Conserved strings in an Ising model with transverse fields on some sites on a graph of five sites and five bonds

Each site has a spin ½ with Pauli matrices X, Y, Z, and a string is a product of these. Find the lowest eigenvalue E₀, and the next, of
  (a) H = −Z₁Z₂ − 4Z₁Z₃ − 4Z₂Z₃ − Z₃Z₄ − Z₄Z₅ − X₂
  (b) H = Z₁Z₂ − 3Z₁Z₃ − 3Z₂Z₃ − 2Z₃Z₄ − 2Z₄Z₅ − 2X₁
  (c) H = −2Z₁Z₂ − 3Z₁Z₃ − 3Z₂Z₃ − 2Z₃Z₄ − 3Z₄Z₅ − X₃ − 2X₅
  (d) H = −Z₁Z₂ − Z₁Z₃ − Z₂Z₃ − Z₃Z₄ − Z₄Z₅ − 2X₅

Lower bounds are rounded down. Percentages come from the rounded numbers as printed.

(a) A sum Σ aP of mutually anticommuting strings squares to Σ a², so it is at least −√(Σ a²). Splitting the terms into such groups,
  −X₂ − 4Z₂Z₃ ≥ −√(1 + 16) = −√17
  −Z₁Z₂ − 4Z₁Z₃ − Z₃Z₄ − Z₄Z₅ ≥ −7 (term by term)
and E₀ ≥ −7 − √17 ≥ −11.1232.

The independent strings q₁ = Z₁Z₃, q₂ = Z₃Z₄ and q₃ = Z₄Z₅ commute with each other and with every term, so each can be set to ±1. Since Z₂Z₃ = q₁·Z₁Z₂, Z₁Z₃ = q₁, Z₃Z₄ = q₂, Z₄Z₅ = q₃,
  H = −4q₁ − q₂ − q₃ + (−1 − 4q₁)Z₁Z₂ − X₂.
Here Z₁Z₂ and X₂ anticommute. In a sector their sum is traceless, and gives a square root with either sign.

Each row is a sector. Its lowest level is the constant, if any, minus the length of each vector of coefficients.
q₁ q₂ q₃ | constant | coefficients of Z₁Z₂, X₂ | lowest level
+ + + | −6 | (−5, −1) | −6 − √26 ≈ −11.099
+ + − | −4 | (−5, −1) | −4 − √26 ≈ −9.099
+ − + | −4 | (−5, −1) | −4 − √26 ≈ −9.099
+ − − | −2 | (−5, −1) | −2 − √26 ≈ −7.099
− + + | 2 | (3, −1) | 2 − √10 ≈ −1.162
− + − | 4 | (3, −1) | 4 − √10 ≈ 0.838
− − + | 4 | (3, −1) | 4 − √10 ≈ 0.838
− − − | 6 | (3, −1) | 6 − √10 ≈ 2.838

Each choice of the q's and of the roots' signs holds two states. So E₀ = −6 − √26 ≈ −11.0990, with two states. The next level is −4 − √26, and the gap is 2. The first bound was 0.22% too low.

(b) Grouping the terms,
  −2X₁ − 3Z₁Z₃ ≥ −√(4 + 9) = −√13
  Z₁Z₂ − 3Z₂Z₃ − 2Z₃Z₄ − 2Z₄Z₅ ≥ −8 (term by term)
and E₀ ≥ −8 − √13 ≥ −11.6056.

The independent strings q₁ = Z₂Z₃, q₂ = Z₃Z₄ and q₃ = Z₄Z₅ commute with each other and with every term, so each can be set to ±1. Since Z₁Z₃ = q₁·Z₁Z₂, Z₂Z₃ = q₁, Z₃Z₄ = q₂, Z₄Z₅ = q₃,
  H = −3q₁ − 2q₂ − 2q₃ + (1 − 3q₁)Z₁Z₂ − 2X₁.
Here Z₁Z₂ and X₁ anticommute. In a sector their sum is traceless, and gives a square root with either sign.

q₁ q₂ q₃ | constant | coefficients of Z₁Z₂, X₁ | lowest level
+ + + | −7 | (−2, −2) | −7 − 2√2 ≈ −9.828
+ + − | −3 | (−2, −2) | −3 − 2√2 ≈ −5.828
+ − + | −3 | (−2, −2) | −3 − 2√2 ≈ −5.828
+ − − | 1 | (−2, −2) | 1 − 2√2 ≈ −1.828
− + + | −1 | (4, −2) | −1 − 2√5 ≈ −5.472
− + − | 3 | (4, −2) | 3 − 2√5 ≈ −1.472
− − + | 3 | (4, −2) | 3 − 2√5 ≈ −1.472
− − − | 7 | (4, −2) | 7 − 2√5 ≈ 2.528

Each choice of the q's and of the roots' signs holds two states. So E₀ = −7 − 2√2 ≈ −9.8284, with two states. The next level is −3 − 2√2, and the gap is 4. The first bound was 18% too low.

(c) Grouping the terms,
  −X₃ − 3Z₁Z₃ ≥ −√(1 + 9) = −√10
  −2X₅ − 3Z₄Z₅ ≥ −√(4 + 9) = −√13
  −2Z₁Z₂ − 3Z₂Z₃ − 2Z₃Z₄ ≥ −7 (term by term)
and E₀ ≥ −7 − √10 − √13 ≥ −13.7679.

The independent strings q₁ = Z₁Z₂ and q₂ = Z₁Z₄ commute with each other and with every term, so each can be set to ±1. Since Z₂Z₃ = q₁·Z₁Z₃, Z₃Z₄ = q₂·Z₁Z₃, Z₁Z₂ = q₁,
  H = −2q₁ + (−3 − 3q₁ − 2q₂)Z₁Z₃ − X₃ − 3Z₄Z₅ − 2X₅.
Here Z₁Z₃ and X₃ anticommute, and Z₄Z₅ and X₅ anticommute, while the two groups commute. In a sector both groups and their product are traceless, so each gives a square root with either sign.

q₁ q₂ | constant | coefficients of Z₁Z₃, X₃ | coefficients of Z₄Z₅, X₅ | lowest level
+ + | −2 | (−8, −1) | (−3, −2) | −2 − √13 − √65 ≈ −13.668
+ − | −2 | (−4, −1) | (−3, −2) | −2 − √13 − √17 ≈ −9.729
− + | 2 | (−2, −1) | (−3, −2) | 2 − √5 − √13 ≈ −3.842
− − | 2 | (2, −1) | (−3, −2) | 2 − √5 − √13 ≈ −3.842

Each choice of the q's and of the roots' signs holds two states. So E₀ = −2 − √13 − √65 ≈ −13.6678, with two states. The next level is −2 − √13 − √17, and the gap is −√17 + √65 ≈ 3.9392. The first bound was 0.73% too low.

(d) Grouping the terms,
  −2X₅ − Z₄Z₅ ≥ −√(4 + 1) = −√5
  −Z₁Z₂ − Z₁Z₃ − Z₂Z₃ − Z₃Z₄ ≥ −4 (term by term)
and E₀ ≥ −4 − √5 ≥ −6.2361.

The independent strings q₁ = Z₁Z₂, q₂ = Z₁Z₃ and q₃ = Z₃Z₄ commute with each other and with every term, so each can be set to ±1. Since Z₁Z₂ = q₁, Z₁Z₃ = q₂, Z₂Z₃ = q₁q₂, Z₃Z₄ = q₃,
  H = −q₁ − q₂ − q₁q₂ − q₃ − Z₄Z₅ − 2X₅.
Here Z₄Z₅ and X₅ anticommute. In a sector their sum is traceless, and gives a square root with either sign.

q₁ q₂ q₃ | constant | coefficients of Z₄Z₅, X₅ | lowest level
+ + + | −4 | (−1, −2) | −4 − √5 ≈ −6.236
+ + − | −2 | (−1, −2) | −2 − √5 ≈ −4.236
+ − + | 0 | (−1, −2) | −√5 ≈ −2.236
+ − − | 2 | (−1, −2) | 2 − √5 ≈ −0.236
− + + | 0 | (−1, −2) | −√5 ≈ −2.236
− + − | 2 | (−1, −2) | 2 − √5 ≈ −0.236
− − + | 0 | (−1, −2) | −√5 ≈ −2.236
− − − | 2 | (−1, −2) | 2 − √5 ≈ −0.236

Each choice of the q's and of the roots' signs holds two states. So E₀ = −4 − √5 ≈ −6.2361, with two states. The next level is −2 − √5, and the gap is 2. The first bound was already exact.